The scattering length of the potential e^(−r) + 4r e^(−2r) in the s wave, bounded by its Born series

In the continuum in three dimensions, H = −∇² + g v(r) (ħ = 1, mass ½), with v(r) = e^(−r) + 4r e^(−2r). At zero energy and ℓ = 0 the radial function R approaches 1 − a/r. How tightly do N Born terms confine a at g = −0.42 and g = 1, and what changes with v multiplied by e^(−r)?

Bounds are rounded outwards (lower ones down, upper ones up), as is the limit on the eigenvalues x, but coefficients in formulas go to the nearest. Percentages, except shares of μ, come from the printed numbers.

Expand r R = Σ(−g)ⁿfₙ from the free solution f₀ = r. Later orders are bounded and solve −fₙ₊₁″ = v fₙ with fₙ₊₁(0) = 0. Then a = m₀g − m₁g² + m₂g³ − …, with mₙ = fₙ₊₁(∞).

v f₀ = r e^(−r) + 4r²e^(−2r)
f₁ = 7/2 − (2 + r)e^(−r) − (3/2 + 2r + r²)e^(−2r)
m₀ = 7/2 = 3.5
v f₁ = 7e^(−r)/2 − (2 − 13r)e^(−2r) − (3/2 + 10r + 5r²)e^(−3r) − (6r + 8r² + 4r³)e^(−4r)
f₂ = 1297/288 − 7e^(−r)/2 − (11/4 + 13r/4)e^(−2r) + (23/18 + 50r/27 + 5r²/9)e^(−3r) + (15/32 + 37r/32 + 7r²/8 + r³/4)e^(−4r)
m₁ = 1297/288 ≈ 4.503472
m₂ ≈ 6.320599, m₃ ≈ 8.970374, m₄ ≈ 12.75340, m₅ ≈ 18.13718

These are moments of a positive measure μ on the eigenvalues x of the Birman–Schwinger kernel K = √v (−∇²)⁻¹ √v, and a = ∫ g dμ/(1 + gx). Here Tr K = 2, which exceeds each x, so 0 < x < 1/0.5. For g > −0.5, Jensen's inequality for dμ shows that (7g/2)/(1 + 1297g/1008) is below a for repulsion and above it for attraction. For x dμ it gives a ≤ 7g/2 − (1297g²/288)/(1 + 1.40349g). For (1 − 0.5x)dμ, whose mean is (m₁ − 0.5m₂)/(m₀ − 0.5m₁) ≈ 1.07603, it gives a ≥ 2.70197g/(1 + 1.07603g) + 0.798035g/(1 + 2g). With m₀m₂ − m₁² ≈ 1.8408, m₀m₃ − m₁m₂ ≈ 2.9317 and m₁m₃ − m₂² ≈ 0.44786, the two-point Gauss rule sharpens the first formula to (7g/2 + 1.07054g²)/(1 + 1.59257g + 0.243290g²). Decimals are shown rounded, while these formulas, the Born sums and the bounds use unrounded ones. The tables use such rules for N moments, fixing nodes at the ends of the range as needed (Radau, Lobatto), and gaps are relative to a as found by direct integration.

At g = −0.42 the sector has no bound state, since 0.42 < 0.5:
N | Born sum | lower | upper | gap
1 | −1.470 | −9.19 | −1.47 | 225%
2 | −2.264 | −6.44 | −3.19 | 95%
3 | −2.733 | −4.17 | −3.405 | 22%
4 | −3.012 | −3.516 | −3.42523 | 2.6%
5 | −3.178 | −3.4283 | −3.425725 | 0.075%
6 | −3.278 | −3.425821 | −3.42574084 | 0.0023%
Direct integration (uncertified) gives −3.42574105, so the four-term sum misses by 12% and the Gauss rule by 0.015%.

At g = 1 the series diverges, its radius being below m₀/m₁ ≈ 0.7772:
N | Born sum | lower | upper | gap
1 | 3.500 | 1.16 | 3.50 | 145%
2 | −1.003 | 1.530 | 2.00 | 29%
3 | 5.317 | 1.567 | 1.627 | 3.7%
4 | −3.653 | 1.61169 | 1.6205 | 0.55%
5 | 9.100 | 1.61190 | 1.612306 | 0.025%
6 | −9.037 | 1.6122655 | 1.612292 | 0.0016%
Direct integration (uncertified) gives 1.6122666, so the upper bound has 93% of the slack at N = 4.

With v multiplied by e^(−r):
v f₀ = r e^(−2r) + 4r²e^(−3r)
f₁ = 59/108 − (1/4 + r/4)e^(−2r) − (8/27 + 16r/27 + 4r²/9)e^(−3r)
m₀ = 59/108 ≈ 0.5462963
v f₁ = 59e^(−2r)/108 + 59r e^(−3r)/27 − (1/4 + r/4)e^(−4r) − (8/27 + 43r/27 + 13r²/9)e^(−5r) − (32r/27 + 64r²/27 + 16r³/9)e^(−6r)
f₂ = 11452141/58320000 − 59e^(−2r)/432 − (118/729 + 59r/243)e^(−3r) + (3/128 + r/64)e^(−4r) + (32/625 + 371r/3375 + 13r²/225)e^(−5r) + (20/729 + 74r/729 + 28r²/243 + 4r³/81)e^(−6r)
m₁ = 11452141/58320000 ≈ 0.1963673
m₂ ≈ 0.07602406, m₃ ≈ 0.02971287
Now Tr K = 59/108 ≈ 0.54630, so 0 < x < 1/1.83. For g > −1.83, 0.425217g/(1 + 0.306205g) + 0.121080g/(1 + 100g/183) ≤ a ≤ 59g/108 − 0.196367g²/(1 + 0.387152g). At g = −0.42 that is −0.27095 ≤ a ≤ −0.270809, around the integrated −0.270822585, a gap of 0.052% instead of 22%. The Gauss rule (59g/108 + 0.0432514g²)/(1 + 0.438624g + 0.0185016g²) gives a ≤ −0.270822511. Numerically, the largest x is 1/2.554 instead of 1/0.7031, and its share of μ 91% instead of 89%.